Temple and Lehmann bounds for the cubic soft-core Coulomb potential in the s wave

In the continuum in three dimensions, H = −½∇² + V(r) in atomic units, with V(r) = −1/(r³ + 8000)^(1/3). Bound the lowest level E with ℓ = 0, using N-term polynomials in r times r e^(−0.1r) or in r² times r e^(−0.0035r²) as reduced radial functions. Errors are relative to the binding energy.

Bounds are rounded outwards (lower ones down, upper ones up), and Temple's parameter ρ is rounded down. Errors and the gap come from the printed numbers.

Temple's bound, E ≥ ⟨H⟩ − σ²/(ρ − ⟨H⟩) with σ² = ⟨H²⟩ − ⟨H⟩², follows from (H − E)(H − ρ) ≥ 0. It needs a ρ above ⟨H⟩ and no higher than the rest of this sector's spectrum. Interval arithmetic shows V ≥ −0.015392 − 0.0374044608 sech²(0.034r). That Pöschl–Teller potential, a constant plus ½[α²s(s − 1)/sinh²(αr) − α²b(b + 1) sech²(αr)] with α = 0.034, s = 1 and b = 7.56, adds ½[−α²(b − s − 2n)²] to that constant for n nodes. It therefore has its second level at −0.015392 + ½[−(0.034·4.56)²] ≈ −0.02741, so take ρ = −0.0275. For reference, node counting gives −0.0396931656 < E < −0.0396931655. The tables give the N-term Ritz upper bound, that state's variance and Temple bound, and Lehmann's lower bound. Brackets give errors from the middle of the node count's interval.

For u = r e^(−0.1r), Hu/u = 0.1/r − 0.005 − 1/(8000 + r³)^(1/3). ⟨1/r⟩ = 0.1 and ⟨1/(8000 + r³)^(1/3)⟩ ≈ 0.04347412, so ⟨H⟩ ≈ −0.03847412. The square is 0.01/r² − 0.001/r + 0.000025 − 0.2/(r(8000 + r³)^(1/3)) + 0.01/(8000 + r³)^(1/3) + 1/(8000 + r³)^(2/3), so ⟨H²⟩ ≈ 0.000200000 − 0.000100000 + 0.000025000 − 0.000934624 + 0.000434741 + 0.001934205 ≈ 0.001559322 and σ² ≈ 0.000079064. Temple subtracts 0.000079064/0.010974 ≈ 0.007205.
With u normalized and ru added, the matrices of 1, H and H² are S ≈ [[1, 15], [15, 300]], H ≈ [[−0.0384741, −0.570353], [−0.570353, −10.2423]] and G ≈ [[0.00155932, 0.0215138], [0.0215138, 0.369493]]. From the unrounded entries, Ritz's equation is λ² + 0.0623187λ + 0.000916791 ≈ 0. Lehmann's bound, the best Temple bound in the span, is the root below ρ of det(G − ρH − λ(H − ρS)), here λ² − 0.0400350λ − 0.00329047 ≈ 0.
N | Ritz | its σ² | its Temple bound | Lehmann
1 | −0.0384 (3.3%) | 0.0000791 | −0.0457 (15%) | −0.0457 (15%)
2 | −0.0385 (3.0%) | 0.0000973 | −0.0474 (19%) | −0.0408 (2.8%)
3 | −0.03926 (1.1%) | 0.0000159 | −0.04062 (2.3%) | −0.03989 (0.50%)
4 | −0.039620 (0.18%) | 7.65×10⁻⁶ | −0.04026 (1.4%) | −0.03987 (0.45%)
6 | −0.039653 (0.10%) | 7.88×10⁻⁶ | −0.04031 (1.6%) | −0.039738 (0.11%)
8 | −0.0396897 (0.0087%) | 3.53×10⁻⁷ | −0.039719 (0.065%) | −0.039708 (0.037%)
At N = 8 (2.8 s), the Ritz state's innermost 1% of probability carries 52% of σ², and its outermost 1% carries 21%.

For u = r e^(−0.0035r²), Hu/u = 0.0105 − 0.0000245r² − 1/(8000 + r³)^(1/3). ⟨r²⟩ = 1500/7 ≈ 214.28571 and ⟨1/(8000 + r³)^(1/3)⟩ ≈ 0.044931431, so ⟨H⟩ ≈ −0.039681431. The square is 0.00011025 − 0.0000005145r² + 0.00000000060025r⁴ − 0.021/(8000 + r³)^(1/3) + 0.000049r²/(8000 + r³)^(1/3) + 1/(8000 + r³)^(2/3), so ⟨H²⟩ ≈ 0.0001102500 − 0.0001102500 + 0.0000459375 − 0.0009435601 + 0.0004346657 + 0.0020378722 ≈ 0.0015749153 and σ² ≈ 2.993×10⁻⁷. Temple subtracts (2.993×10⁻⁷)/0.01218 ≈ 0.00002457.
Adding r²u gives S ≈ [[1, 214.286], [214.286, 76530.6]], H ≈ [[−0.0396814, −8.49573], [−8.49573, −2630.89]] and G ≈ [[0.00157492, 0.337164], [0.337164, 93.8663]]. From the unrounded entries, Ritz's equation is λ² + 0.06620582λ + 0.001052524 ≈ 0. Lehmann's is λ² + 0.06127423λ + 0.0008564791 ≈ 0.
N | Ritz | its σ² | its Temple bound | Lehmann
1 | −0.03968143 (0.030%) | 2.993×10⁻⁷ | −0.039707 (0.035%) | −0.039707 (0.035%)
2 | −0.0396815 (0.029%) | 2.91×10⁻⁷ | −0.039706 (0.032%) | −0.0397010 (0.020%)
3 | −0.0396918 (0.0034%) | 6.17×10⁻⁸ | −0.0396969 (0.0094%) | −0.0396963 (0.0079%)
4 | −0.03969281 (0.00090%) | 2.55×10⁻⁸ | −0.0396950 (0.0046%) | −0.0396949 (0.0044%)
6 | −0.039693086 (0.00020%) | 7.10×10⁻⁹ | −0.03969367 (0.0013%) | −0.03969365 (0.0012%)
8 | −0.039693154 (0.000029%) | 1.27×10⁻⁹ | −0.039693259 (0.00024%) | −0.039693253 (0.00022%)
At N = 8 (2.3 s), the Ritz state's innermost 1% of probability carries 14% of σ², and its outermost 1% carries 20%. The node count's ρ = −0.0271 would take Lehmann's bound to −0.039693249 (0.00021%).

With ρ = −0.0275, the tables give at best −0.039693253 ≤ E ≤ −0.039693154, a gap of 0.00025%.